Slowest relaxation of a stirred mixture of 4 species

N particles react by
2A ⇌ B + C, k = 2 forward, 2 back
A + B ⇌ 2C, k = 1 forward, 1 back
A + B ⇌ C + D, k = 3 forward, 1 back
A + C ⇌ 2B, k = 3 forward, 3 back
A + C ⇌ C + D, k = 9 forward, 3 back
2B ⇌ 2D, k = 18 forward, 2 back
2C ⇌ 2D, k = 9 forward, 1 back
at rates k·nn′/N, or k·n(n − 1)/N for like reactants. Bound the master equation's least nonzero decay rate Δ, over all compositions, as N → ∞.

All bounds are rounded outwards (lower ones down, upper ones up). The percentage width comes from the printed bounds.

Write dp/dt = −Hp/N. Detailed balance holds at A:B:C:D = 1:1:1:3, so H is similar to a sum of positive terms hᵢⱼ, one for each pair of particles. Two particles: H = [[4,−2], [−4,2]] on AA,BC; H = [[4,0,0,−2,−1,0], [0,12,−6,0,−3,0], [0,−3,42,0,0,−4], [−1,0,0,20,0,−2], [−3,−9,0,0,4,0], [0,0,−36,−18,0,6]] on AB,AC,BB,CC,CD,DD; and H = 0 on any other pair. So a pair term has norm at most 46.241.

Upper bounds. The fractions obey a′ = −4a² − 4ab − 12ac + 3b² + 4bc + c² + 4cd, b′ = 2a² − 4ab + 6ac − 42b² − 2bc + c² + cd + 4d², c′ = 2a² + 5ab − 3ac + 3b² − 2bc − 20c² − cd + 2d², d′ = 3ab + 9ac + 36b² + 18c² − 4cd − 6d². Near an equilibrium, linear observables are eigenfunctions up to an error of order 1/√N, so each nonzero eigenvalue x of the linearized dynamics is at least Δ. Its matrix is minus the Jacobian. For example, by composition A:B:C:D,
1:1:1:3 has [[24,−6,−6,−4], [−6,90,−9,−25], [−6,−9,48,−11], [−12,−75,−33,40]]/6, x(12x³ − 404x² + 3891x − 10680) = 0, so Δ ≤ 4.782.

Lower bounds. H² sums products of pair terms that coincide (≥ 0), share one particle (T) or are disjoint (R ≥ 0). If T + tR ≥ κH for n particles and some fixed t, averaging over the n-subsets of N particles gives T + tR(n − 3)/(N − 3) ≥ κH(N − 2)/(n − 2). For large N the left side is at most H², so Δ ≥ κ/(n − 2).

Lower bounds on Δ as n grows. Knabe's version uses only the n-particle gap ε and the pair term's norm, and the other columns are κ/(n − 2):
n | largest matrix | gap ε of H ≥ | Knabe (ε − 46.241)/(n − 2) | t = 0 | t = 1 | t = 100 | seconds
3 | 20 | 0.8327 | none | fails (≈ −13) | fails (≈ −13) | fails (≈ −13) | 0.02
4 | 35 | 3.082 | none | fails (≈ −6.1) | fails (≈ −4.8) | fails (≈ −0.30) | 0.03
5 | 56 | 6.486 | none | fails (≈ −3.8) | fails (≈ −2.0) | 4.62 | 0.03
7 | 120 | 15.63 | none | fails (≈ −1.7) | 0.989 | 4.735 | 0.07
10 | 286 | 34.42 | none | fails (≈ −0.27) | 3.35 | 4.758 | 0.3

So 4.758 ≤ Δ ≤ 4.782, a width of 0.50% of the upper bound. A worst state (uncertified) at n = 10, t = 100 has mean composition 23:15:15:47%, against 17:17:17:50% (100% in all before rounding) for the best equilibrium above.